Bounds on the addition energy of an 11-site piece of the triangular lattice in the Hubbard model

The sites, with one orbital each, lie on a triangular grid:

               1
 2   3   4   5   6
   7   8   9
    10
      11

The 17 nearest-neighbour bonds are 2–3–4–5–6, 7–8–9, 10–11, 1–5, 1–6, 2–7, 3–7, 3–8, 4–8, 4–9, 5–9, 7–10 and 8–10. The Hamiltonian is H = −t Σ hᵢⱼ + U Σ nᵢ↑nᵢ↓, where hᵢⱼ = Σσ (c†ᵢσ cⱼσ + h.c.) hops along a bond. Here t = 1 and U = 3, so energies are in units of t.

E(N) is the lowest energy of this finite lattice model with N electrons and any spin. We bound Δ = E(11) + E(9) − 2E(10).

Bounds are rounded outwards (lower ones down, upper ones up). Differences and percentages come from the printed numbers.

The one-electron levels are −3.625, −2.355, −1.212, −1.065, 0.174, 0.463, 1, 1.123, 1.554, 1.880 and 2.063, so 10 free electrons close a shell below a gap of 0.289. Site by site, the frontier orbitals are (0.14, −0.39, −0.18, −0.24, −0.17, 0.14, 0.25, 0.41, −0.02, 0.12, −0.67) at 0.174 and (0.16, −0.43, 0.46, 0.32, −0.23, 0.16, −0.26, 0.15, −0.53, −0.06, 0.13) at 0.463.

energy | N = 9 | N = 10 | N = 11 | second difference
free electrons | −16.340 | −16.166 | −15.703 | 0.289
least interaction energy | 0 | 0 | 0 | 0
best determinant found (upper bounds) | −11.172 | −9.590 | −7.728 | 0.280
Lanczos vector (upper bounds) | −12.186 | −10.651 | −8.861 | 0.255

The Lanczos vectors have spins 1/2, 1 and 1/2. To prove Δ > 0, lower bounds on E(9) and E(11) must add up to more than 2×(−10.651) = −21.302. For each N we minimize ⟨H⟩ over moments for which ⟨A†B⟩ is a positive semidefinite matrix and ⟨A†(Σnᵢ − N)⟩ = 0, averaging over the symmetry (1↔6), and verify the dual solution in interval arithmetic. For N = 9 and 11 every multiplet has a member with total Sᶻ = ½, so that is fixed too. Rung 0 draws A and B from 1, cᵢσ, nᵢ, nᵢ↑nᵢ↓, cᵢ↑cᵢ↓ and the spins Sᵢ, and each later rung adds a family, all together with adjoints, spin-rotated images and i ↔ j.

rung | added | most moments | seconds | E(9) ≥ | E(10) ≥ | E(11) ≥ | Δ ≥ | Δ ≤
0 | – | 625 | 0.6 | −16.323 | −15.870 | −15.164 | −10.185 | 10.693
1 | nᵢ↓cᵢ↑ on the 11 sites | 899 | 1.4 | −12.900 | −11.925 | −10.318 | −1.916 | 2.803
2 | Sᶻᵢcⱼ↑ + S⁻ᵢcⱼ↓ on the 17 bonds | 2775 | 20 | −12.454 | −11.165 | −9.410 | −0.562 | 1.283

No rung decides the sign of Δ, which the trial states put at 0.255. The last brackets on the three energies are 0.268, 0.514 and 0.549 wide, which makes that on Δ 1.845 wide, or 724% of the trial states' |Δ|.

Rung 2 gives these bounds when it is told less about the sector.

rung 2 with | E(9) ≥ | E(10) ≥ | E(11) ≥ | Δ ≥ | Δ ≤
no condition on Sᶻ | −12.498 | −11.165 | −9.451 | −0.647 | 1.283
only ⟨Σnᵢ⟩ = N | −12.498 | −11.165 | −9.451 | −0.647 | 1.283

These are some of the last rung's uncertified moments, with the symmetry-averaged trial states' in brackets.

moment | N = 9 | N = 10 | N = 11
⟨n₁⟩ | 0.779 (0.784) | 0.848 (0.835) | 0.970 (0.917)
⟨n₂⟩ | 0.889 (0.882) | 0.981 (0.979) | 1.041 (1.102)
⟨n₃⟩ | 0.801 (0.800) | 0.917 (0.947) | 1.000 (1.019)
⟨n₄⟩ | 0.772 (0.773) | 0.872 (0.894) | 0.981 (0.962)
⟨n₅⟩ | 0.748 (0.735) | 0.848 (0.822) | 0.973 (1.002)
⟨n₇⟩ | 0.771 (0.757) | 0.877 (0.879) | 0.962 (0.963)
⟨n₈⟩ | 0.794 (0.804) | 0.906 (0.871) | 0.984 (1.008)
Σ⟨nᵢ↑nᵢ↓⟩ | 0.886 (0.992) | 1.136 (1.319) | 1.484 (1.666)

Around other electron numbers, rung 2 gives:

N | E(N) ≥ | E(N) ≤ | Δ ≥ | trial Δ | Δ ≤
6 | −12.843 | −12.596 | – | – | –
7 | −13.210 | −13.008 | −0.176 | 0.235 | 0.639
8 | −13.349 | −13.185 | 0.706 | 1.176 | 1.504
9 | −12.454 | −12.186 | −0.142 | 0.536 | 1.072
10 | −11.165 | −10.651 | −0.562 | 0.255 | 1.283
11 | −9.410 | −8.861 | −0.705 | 0.311 | 1.409
12 | −7.262 | −6.760 | −0.495 | 0.437 | 1.441
13 | −4.605 | −4.222 | −0.400 | 0.532 | 1.298
14 | −1.582 | −1.152 | – | – | –